Diffusion coefficient of an exclusion process with longer or concerted jumps

Each site of an infinite chain is empty (0) or holds a particle (1). Strings of adjacent sites change at these rates:
0100 ⇌ 0010: 4 both ways
1101 ⇌ 1011: 1 both ways
110 ⇌ 011: 2 both ways
1110 ⇌ 0111: 1/2 both ways
In equilibrium the sites are independent, and 0, 1 have probabilities 1/3, 2/3. Particles are conserved, so there is no gap: if nothing else is conserved, hydrodynamics predicts that a wave of small wave number k relaxes at the rate Dk². Bound the Green–Kubo coefficient D.

Bounds are rounded outwards (lower ones down, upper ones up). Percentages come from the printed bounds, and the one after “at least” is rounded down.

The density is 2/3, and the particle number's variance per site is χ = 2/9. By the Varadhan–Spohn formula, Dχ is the infimum of ΣPc(d + δG)². The sum is over the forward moves, of probability P, rate c and particle displacement d, and δG is the change in any weighted count G of local patterns. G = 0 gives Dχ ≤ (2/81)(4) + (8/81) + (4/27)(2)(4) + (8/81)(1/2)(9) = 148/81, so D ≤ 74/9.

Upper bounds. Let N count a pattern, with * for any site. Scaling one count optimally removes b²/A, where b = ΣPc·d·δG and A = ΣPc·δG². For G = N(1*11) − N(11*1), the flux Pc splits by (d, δG) as (1, 0): 712/6561, (1, 1): 448/6561, (1, 2): 136/6561, (2, −2): 32/19683, (2, −1): 736/19683, (2, 0): 1432/6561, (2, 1): 736/19683, (2, 2): 32/19683, (3, −2): 16/59049, (3, −1): 368/59049, (3, 0): 716/19683, (3, 1): 368/59049, (3, 2): 16/59049. The distinct gains from a pattern of up to 4 sites that contains no 0, alone or less its mirror image:
G | b | A | D ≤
N(1*11) | 40/729 | 2104/6561 | 8.180
N(1*11) − N(11*1) | 80/729 | 1664/6561 | 8.009

Lower bounds. Take other reversible rates a, of either sign, on the same moves, such that forward minus backward rates in a window equal h(window less its last site) − h(window less its first). Then ΣPa·δG = 0 for every G, and Cauchy–Schwarz gives Dχ ≥ (ΣPad)²/Σ(Pa²/c).
With each rule padded to 4 sites (an odd extra site goes on the right), take a = −1 for 0100→0010, 1 for 1101→1011, 5 for 1100→0110, 5 for 1101→0111, 2 for 1110→0111. Then h = −[*1*] + [*11] − [1*1] + 6[11*] + 2[111], where brackets test a pattern. So Dχ ≥ (58/27)²/(445/162), and D ≥ 7.559.
With each rule padded to 6 sites (an odd extra site goes on the right), take a = 2 for 001000→000100, 2 for 001001→000101, 2 for 101000→100100, 2 for 101001→100101, 1 for 011010→010110, 2 for 011011→010111, 3 for 111010→110110, 4 for 111011→110111, 21 for 011000→001100, 21 for 011001→001101, 18 for 011010→001110, 19 for 011011→001111, 18 for 111000→101100, 18 for 111001→101101, 14 for 111010→101110, 15 for 111011→101111, 7 for 011100→001110, 6 for 011101→001111, 7 for 111100→101110, 6 for 111101→101111. Then h = 2[**1**] − 2[**11*] + 2[*1*1*] + 19[*11**] + 4[*111*] + 3[1*11*] + [1*111] − 2[11*11] − 3[111**] + [111*1]. So Dχ ≥ (196/27)²/(7480/243), and D ≥ 7.703.

Optimizing over all patterns, or all such rates, within a window:
sites | independent choices of a | D ≥ | D ≤ | seconds
2 | – | – | 8.223 | <0.01
3 | – | – | 8.223 | <0.01
4 | 3 | 7.568 | 8.009 | 0.01
5 | – | – | 7.983 | 0.03
6 | 7 | 7.710 | 7.951 | 0.1
7 | – | – | 7.940 | 0.5
8 | 21 | 7.802 | 7.932 | 2
10 | 74 | 7.854 | – | 1

So 7.854 ≤ D ≤ 7.932, a width of 0.98% of the upper bound. The uncorrelated estimate G = 0 is too high by at least 3.6%. With the same rates at other densities (a on 8 sites, G on 7):
density | bound from G = 0 | D ≥ | D ≤
2/11 | 4.315 | 4.020 | 4.120
2/5 | 5.520 | 4.830 | 5.083
6/7 | 10.98 | 10.88 | 10.92
18/19 | 12.53 | 12.51 | 12.52